Ground state of 5 particles with the Coulomb repulsion 1/r on a sphere under gravity

5 identical classical particles lie on the sphere ρ² + z² = 1, each with the energy U = (1 + z) (ρ is the distance from the z axis). Each of the 10 pairs adds v = 1/r, with r the straight-line distance. Enclose the lowest energy E₀ over all configurations.

Bounds, including the cost of any other n, are rounded outwards (lower ones down, upper ones up). Gaps come from the printed bounds.

The tangent in r² at r = 1.58 gives v ≥ 0.94936 − 0.12677r² (rounded outwards). All points lie in a ball of squared radius 1, so Σ_pairs r² ≤ 25, while U ≥ 0, and E₀ ≥ 6.32.

The best of 600 numerical descents (point group C4v), with its particles grouped by place on the meridian, and with distances and energies from the unrounded positions:
particles | ρ | z | azimuths φ (°) | nearest r | ΣU | Σv within
4 | 0.946 | −0.323 | 0 90 180 270 | 1.163 | 2.70719 | 4.04555
1 | 0 | −1 | – | 1.163 | 0 | 0
Pairs between rows add 3.43808. The total, verified and rounded up, gives E₀ ≤ 10.19082.

Let K(x, x′) = Σ_m K_m(s, s′) cos m(φ − φ′), s being the place on the meridian. If each K_m is a positive semidefinite form in a few functions of s, then Σ_ij K, with i = j included, is a sum of squares. Subtracting it and sharing the one-body terms among the pairs gives E₀ ≥ 10 min [v − 2K(x, x′) + W(x) + W(x′)] with W = [U − K(x, x)]/4. With functions adapted to the trial configuration above, a semidefinite program picks K at sampled positions, and the minimum is then bounded rigorously on small cells that cover all positions. Its dual, the relaxed optimum, is a pair distribution that no configuration need have. The table gives its (uncertified) particle count and mean z in zones cut midway between the rows above. Gaps are relative to 5a|v′(a)| = 4.31, with a = 1.16 the median nearest distance.
functions for m = 0, 1, … | relaxed optimum | lower bound | gap | seconds
2 1 | 4.78 at −0.49, 0.22 at −0.87 | 9.800 | 9.1% | 5.7
4 1 1 | 3.65 at −0.38, 1.35 at −0.86 | 9.877 | 7.3% | 5.1
5 3 2 1 | 4 at −0.33, 1 at −1 | 10.19041 | 0.0095% | 5.3

A harmonic costs nothing on a thin ring where its own sum vanishes. On the trial's largest row, the unrounded angles give Σ_ij cos m(φ − φ′) = 0 for m = 1 to 3. Most of the best kernel's gap of 0.00041 is lost in passing from sampled positions to whole cells.

The number n of particles with z > cos(13π/16) ≈ −0.831 is 4 in the trial and 4 in the best kernel's relaxed optimum. Once n is fixed, pairs with two, one or no particles there can have separate minima. For n = 4 a new kernel gives 6 × 1.01975309 + 4 × 1.01800486 ≥ 10.19053. One more kernel is made for n = 0 to 3 together and one for n = 5 (15 s in all), and each n takes the best bound from any kernel, the earlier ones included:
n | E, at least
0 to 1 | 10.33645
2 | 10.30462
3 | 10.24229
4 | 10.19053
5 | 10.22460
Every ground state thus has n = 4, and any other n costs at least 0.033 more. In all, 10.19053 ≤ E₀ ≤ 10.19082, a gap of 0.0067% against the tangent's 90%.